Is (t, p, π⁻) bound?

With rounded mass ratios and Coulomb forces alone, (t, p, π⁻) has masses 20, 6.7 and 1 and charges 1, 1 and −1. In the 3D continuum (ħ = 1),
H = p₁²/40 + 5p₂²/67 + p₃²/2 + 1/r₁₂ − 1/r₁₃ − 1/r₂₃.
E is the bottom of the spectrum at zero total momentum.

Final and intermediate bounds are rounded outwards (lower ones down, upper ones up), with their coefficients rounded in the safe direction. Percentages come from the printed numbers.

1. The threshold. The atom 13 has reduced mass 20/21 and energy −10/21 and the atom 23 has reduced mass 67/77 and energy −67/154, so binding means E < −10/21 ≈ −0.47619.

2. One exponential. Any state's mean energy bounds E from above. Put r₁₂ = x + y, r₁₃ = x + z, r₂₃ = y + z, with volume r₁₂r₁₃r₂₃ dx dy dz. For the weight exp(−αx − βy − γz), let Π = αβγ. In units of 1/Π³, the overlap (the integral of 1) is 2(α + β + γ)(αβ + αγ + βγ) − 4Π, and the integral of 1/r₁₂ is 2α²β² + (α + β + γ)Π. By parts, ψ = e^(−F) has ⟨p²⟩ = ⟨∇²F⟩/2. Between two exponentials with exponents a, b and a′, b′ at a particle, its p² gives (a + b)(a′ + b′) − (ab′ + a′b)(1 − cos θ), with θ the angle there, and the integral of 1 − cos θ₁ is 4α²(β + γ). Take ψ = exp(−r₁₂/2 − 13r₁₃/2).
ψ² has (α, β, γ) = (14, 1, 13), Π = 182 and overlap 2·28·209 − 4·182 = 10976. 1/r₁₂ gives 2·14² + 5096 = 5488, 1/r₁₃ gives 2·182² + 5096 = 71344 and 1/r₂₃ gives 2·13² + 5096 = 5434.
Then p₁² gives (1/2)·5488 + (13/2)·71344 = 466480, p₂² gives (1/2)·5488 = 2744 and p₃² gives (13/2)·71344 = 463736. The kinetic energy is 0.025·466480 + (5/67)·2744 + (1/2)·463736 = 16330230/67 and the net attraction is −5488 + 71344 + 5434 = 71290.
Multiplying the exponents by λ gives ⟨H⟩ ≤ 22.2062λ² − 6.49508λ. At λ ≈ 0.1462, E ≤ −6.49508²/(4·22.2062) ≤ −0.47493. That is 0.26% above −10/21.

3. Two exponentials. Take ψ = φ + 0.9χ, with φ = exp(−4r₁₃ − 9r₂₃) and χ = exp(−r₁₂ − 9r₁₃ − r₂₃).
φ² has (α, β, γ) = (8, 18, 26), Π = 3744 and overlap 2·52·820 − 4·3744 = 70304. 1/r₁₂ gives 2·144² + 194688 = 236160, 1/r₁₃ gives 2·208² + 194688 = 281216 and 1/r₂₃ gives 2·468² + 194688 = 632736.
Then p₁² gives 4·281216 = 1124864, p₂² gives 9·632736 = 5694624 and p₃² gives 4·281216 + 9·632736 = 6819488. The kinetic energy is 0.025·1124864 + (5/67)·5694624 + (1/2)·6819488 ≈ 3862838 and the net attraction is −236160 + 281216 + 632736 = 677792.
φχ has (α, β, γ) = (14, 11, 23), Π = 3542 and overlap 2·48·729 − 4·3542 = 55816. 1/r₁₂ gives 2·154² + 170016 = 217448, 1/r₁₃ gives 2·322² + 170016 = 377384 and 1/r₂₃ gives 2·253² + 170016 = 298034. The three 1 − cos θ give 26656, 17908 and 52900.
Then p₁² gives 40·55816 − 4·26656 = 2126016, p₂² gives 18·55816 − 9·17908 = 843516 and p₃² gives 130·55816 − 85·52900 = 2759580. The kinetic energy is 0.025·2126016 + (5/67)·843516 + (1/2)·2759580 = 501122934/335 and the net attraction is −217448 + 377384 + 298034 = 457970.
χ² has (α, β, γ) = (20, 4, 20), Π = 1600 and overlap 2·44·560 − 4·1600 = 42880. 1/r₁₂ gives 2·80² + 70400 = 83200, 1/r₁₃ gives 2·400² + 70400 = 390400 and 1/r₂₃ gives 2·80² + 70400 = 83200.
Then p₁² gives 83200 + 9·390400 = 3596800, p₂² gives 83200 + 83200 = 166400 and p₃² gives 9·390400 + 83200 = 3596800. The kinetic energy is 0.025·3596800 + (5/67)·166400 + (1/2)·3596800 = 127349440/67 and the net attraction is −83200 + 390400 + 83200 = 390400.
Relative to φ², the other two have the weights 1.8·(1872/1771)³ ≈ 2.125859 and 0.81·(117/50)³ ≈ 10.37845. The sums are about 633989 for the norm, 26769600 for the kinetic energy and 5703120 for the attraction.
Multiplying the exponents by λ gives ⟨H⟩ ≤ 42.2241λ² − 8.99561λ. At λ ≈ 0.1065, E ≤ −8.99561²/(4·42.2241) ≤ −0.47911.

Result: E ≤ −0.47911. The system is bound by at least 0.47911 − 10/21 ≥ 0.00291, or about 0.61% of the atom's binding energy, which step 2's state missed. A large basis gives −0.50565 (uncertified), so the proof finds about 9.9% of the binding.
Step 3's state has ⟨1/r₁₂⟩ ≤ 0.263, ⟨1/r₁₃⟩ ≈ 0.863 and ⟨1/r₂₃⟩ ≈ 0.358. So it stays below −10/21 while the coefficient of 1/r₁₂ is under 1 + 0.00291/0.263 ≥ 1.011.